Weighted clusters for the mixed-spin (1/2, 3/2) Heisenberg model on the two-sublattice hyperhoneycomb lattice, J = (1, 1)

Spins 1/2 (A sites) and 3/2 (B sites) sit on the infinite hyperhoneycomb lattice (the three-coordinated net (10,3)-b). Its 3D cell has four sites (A1, A2, B1, B2), and B1(0,1,0) is B1 shifted by (0,1,0) cells. Each cell's six bonds form two symmetry classes:
class 1, J₁ = 1: A1–B2, A2–B1 (making dimers)
class 2, J₂ = 1: A1–B1, A1–B1(0,1,0), A2–B2(0,0,−1), A2–B2(1,0,−1) (making chains)
H = Σ J Sᵢ·Sⱼ counts each bond once, with ħ = 1. Bound the ground-state energy per site, e.

Bounds are rounded outwards (lower ones down, upper ones up), and a tiny safety margin can shift even round values. Gaps and percentages come from the printed numbers.

Let c₁, c₂ be the means of ⟨S·S⟩ over each class. Then e = 0.5 c₁ + c₂. Adding angular momenta shows c₁ + 2c₂ ≥ −11/4 on a three-arm star (A1, B1, B2, B1(0,1,0)). Multiplying by 0.5 gives e ≥ −1.3750.

Any state bounds e from above. These repeat a unit along the given cell vectors, perhaps with commuting or disjoint gates on top, so that interval arithmetic can evaluate them on the infinite lattice.
optimized unit | repeated by | e ≤
four unentangled spins | (1,0,0) (0,1,0) (0,0,1) | −1.125 + 10⁻⁶
four spins with 6 commuting gates exp(−iθSᶻSᶻ), one a bond, in local axes | (1,0,0) (0,1,0) (0,0,1) | −1.3276
one 10-site and one 6-site cluster | (2,1,−2) (1,1,0) (1,−1,0) | −1.2625
one 10-site and one 6-site cluster joined by two 3-site and four 2-site gates | (2,1,−2) (1,1,0) (1,−1,0) | −1.3335

For Anderson's cluster bound, spread one cell's total couplings, 2 for c₁ and 4 for c₂, over the matching terms in a cluster, to make an operator W. Averaged over its symmetry copies, ⟨W⟩ = 4e in the ground state, so e ≥ λ/4 for its lowest eigenvalue λ. The weights can be tuned, and other terms added with weights that cancel over equivalent places, since neither changes that average. These are six of 43 clusters tried with tuned weights, each the best trade-off of bound and simplicity in its size range, except VI, picked as a weaker contrast:
I, a class-2 bond with two of its four neighbours: A1, B1, B2, A1(0,−1,0)
II, A1 with its three neighbours: A1, B2, B1, B1(0,1,0)
III, a class-2 bond with its four neighbours and one further site: A1, B1, A2, B2, A1(0,−1,0), B1(0,1,0), B2(0,−1,0)
IV, a class-2 bond with its four neighbours and two further sites: A1, B1, A2, B2, A1(0,−1,0), B1(0,1,0), B2(0,−1,0), A1(0,1,0)
V, A1 with its three neighbours and six further sites: A1, B2, B1, B1(0,1,0), A2, A2(0,1,0), A1(0,1,0), A1(0,−1,0), B2(0,1,0), B2(0,−1,0)
VI, B1 with its three neighbours and six further sites: B1, A2, A1, A1(0,−1,0), B1(0,1,0), B1(0,−1,0), A2(0,1,0), A2(0,−1,0), A1(0,1,0), A1(0,−2,0)

The table has certified lower bounds on e, with the number of free weights in brackets. The gap is from a row's best bound to the best trial state's energy, relative to that energy's magnitude, 1.3335.
cluster | sites | bonds by class | equal weights | tuned weights | added pair terms | added four-site terms | gap | seconds
I | 4 | 1+2 | −1.5985 | −1.5396 (1) | none free | none free | 15% | <0.1
II | 4 | 1+2 | −1.3751 | none free | none free | none free | 3.1% | <0.1
III | 7 | 3+3 | −1.4523 | −1.3745 (4) | −1.3694 (11) | −1.3694 (32) | 2.7% | 0.8
IV | 8 | 3+4 | −1.5039 | −1.3744 (5) | −1.3669 (15) | −1.3668 (55) | 2.5% | 2
V | 10 | 5+4 | −1.4817 | −1.3737 (3) | −1.3664 (8) | not run | 2.5% | 4
VI | 10 | 3+6 | −1.6433 | −1.5677 (3) | −1.5578 (9) | −1.5573 (57) | 17% | 2
On V, tuned weights close 73% of the gap from −1.4817 and added pair terms 4.9%. The 8 sites of IV beat the 10 of VI by 0.1905.

Number the sites of II from 1 to 4. Equal weights put 2 for c₁ on 1–2; 2 for c₂ on 1–3, 1–4. For total Sᶻ = 2, 3, 4, 5, W's lowest levels are −5.5000, −5.5000, −5.5000, 4.5000, and no other sector goes below the least of them. Interval Cholesky factorization proves W ≥ −5.5001, so e ≥ −1.3751.

The best lower bound is the table's entry for V with added pair terms, whose certificate isn't printed. So −1.3664 ≤ e ≤ −1.3335, which is 0.2085 to 0.2414 below the unentangled state's −1.125. Quantum Monte Carlo on 1024 sites at temperature 1/20 gives an uncertified −1.3442 ± 0.0003, 67% of the way from the lower bound to the upper.
uncertified mean | optimum of cluster V | best trial state | difference × coefficient in e
c₁ | −0.9110 | −0.9021 | 0.0045
c₂ | −0.9109 | −0.8825 | 0.0284
The last column adds up to 0.0329, which is cluster V's gap.

Retuning cluster IV, without added terms, at other values of J₂ gives these bounds, beside its uncertified means:
J₂ | e ≥ | c₁ | c₂
0.25 | −0.7534 | −1.18 | −0.65
0.5 | −0.9381 | −1.07 | −0.81
0.75 | −1.1497 | −0.98 | −0.88
1.25 | −1.6066 | −0.86 | −0.94
1.5 | −1.8434 | −0.82 | −0.95
2 | −2.3253 | −0.77 | −0.97
Used as a trial state at another J₂, the original ground state has energy e + (c₂)(J₂ − 1), which can't be below that row's bound. Since e ≤ −1.3335, J₂ = 2 gives c₂ ≥ (−2.3253 + 1.3335)/1 ≥ −0.992 and J₂ = 0.5 gives c₂ ≤ (−0.9381 + 1.3335)/(−0.5) ≤ −0.790.